Heisenberg ring of four spins with a mode that reaches two spins

With Pauli matrices X, Y, Z, and no cut-off on the quanta, whose energy is the unit,
H = h + a†a + gV(a + a†), g = 0.4,
h = 0.25(Z₁ + Z₂ + Z₃ + Z₄) + 0.25(X₁X₂ + Y₁Y₂ + Z₁Z₂ + X₁X₄ + Y₁Y₄ + Z₁Z₄ + X₂X₃ + Y₂Y₃ + Z₂Z₃ + X₃X₄ + Y₃Y₄ + Z₃Z₄),
V = Z₁ + Z₄.
Enclose the lowest energy E.

Bounds, which may include a small safety margin, are rounded outwards (lower ones down, upper ones up). Gaps come from the printed numbers.

h has the lowest level −2.000. With |A|² = A†A, dropping |a + gV|² leaves h − 0.16V² ≥ −2.137, where
V² = 2 + 2Z₁Z₄.
The bound ignores the commutators
C = [h, V] = 0.5i(X₁Y₂ − Y₁X₂ − X₃Y₄ + Y₃X₄),
D = [V, C] = −X₁X₂ − Y₁Y₂ − X₃X₄ − Y₃Y₄,
C†C = 1 − 0.5(Z₁Z₂ + Z₃Z₄) − 0.5(X₁Y₂X₃Y₄ − X₁Y₂Y₃X₄ − Y₁X₂X₃Y₄ + Y₁X₂Y₃X₄).

Eigenstates have ⟨[H, Va]⟩ = ⟨(C − V)a − gV²⟩ = 0. Adding cg times this and its adjoint turns the square into |a + g(1 − c)V − gcC|², and leaves h − g²[(1 + c²)V² − c(1 − c)D + c²C†C]. Its lowest level, a lower bound on E for any c, is at least −2.085 at c = 0.15, −2.078 at 0.2, −2.077 at 0.25, −2.081 at 0.3 and −2.104 at 0.4 (near the best of eleven values tried, 6 ms in all). For c = 0.25 the operator is
h − 0.17V² + 0.03D − 0.01C†C = −0.35 + 0.25(Z₁ + Z₂ + Z₃ + Z₄) + 0.22(X₁X₂ + Y₁Y₂ + X₃X₄ + Y₃Y₄) + 0.255(Z₁Z₂ + Z₃Z₄) + 0.25(X₁X₄ + Y₁Y₄ + X₂X₃ + Y₂Y₃ + Z₂Z₃) − 0.09Z₁Z₄ + 0.005(X₁Y₂X₃Y₄ − X₁Y₂Y₃X₄ − Y₁X₂X₃Y₄ + Y₁X₂Y₃X₄).

The adiabatic bound works with the coordinate q = (a + a†)/2 instead. The zero-point energy of an oscillator of frequency κ gives a†a ≥ (1 − κ²)q² − (1 − κ)/2, and what is left can be minimized at each q. The lowest level of h + 0.8qV is concave in q, so it lies above its chords, and its slope is at most 1.6 in size. At q = −1, −0.8, …, 1 it is at least −2.29, −2.169, −2.087, −2.037, −2.009, −2.001, −2.009, −2.037, −2.174, −2.453, −2.744. With κ = 0.5 the worst piece is −2.001 − 0.04q + 0.75q² − 0.25, at q ≈ 0.027, so E ≥ −2.252. A finer and wider grid gives −2.251 at κ = 0.5, and a coherent state at q = 0 gives E ≤ −1.999.

Ritz gives −2.0379 with 1 quantum, −2.04319 with 2 and −2.0439711 with 4. From below, E ≥ x if every 16×16 pivot Fₙ = h + n − x − (n + 1)g²VFₙ₊₁⁻¹V is positive, where a completed square shows Fₙ ≥ n/2 for large n. With that and Ritz at 15 quanta, E is in [−2.0439790, −2.0439789] (30 ms). Relative to the shift from h's level (≈ 0.0440) the gaps are 211% (square), 75% (commutator) and 471% (adiabatic).

uncertified means | h | V² | D | C†C
lowest level at c = 0 | −1.96 | 1.07 | 3.21 | 2.40
at c = 0.25 | −1.98 | 0.98 | 3.09 | 2.46
Ritz state, with ⟨a†a⟩ ≈ 0.023 | −1.96 | 0.86 | 2.82 | 2.61

As g varies, with the lower bounds on the left:
g | square | commutator (c) | adiabatic (κ) | E | coherent state
0.1 | −2.007 | −2.004 (0.2) | −2.016 (0.97) | [−2.003, −2.002] | −1.999
0.2 | −2.029 | −2.016 (0.25) | −2.051 (0.9) | [−2.010, −2.009] | −1.999
0.3 | −2.069 | −2.039 (0.25) | −2.126 (0.75) | [−2.023, −2.022] | −1.999
0.4 | −2.137 | −2.077 (0.25) | −2.251 (0.5) | [−2.044, −2.043] | −1.999
0.6 | −2.597 | −2.579 (0.1) | −2.982 (0.15) | [−2.540, −2.539] | −2.525
0.8 | −3.655 | −3.642 (0.05) | −4.084 (0.1) | [−3.614, −3.613] | −3.608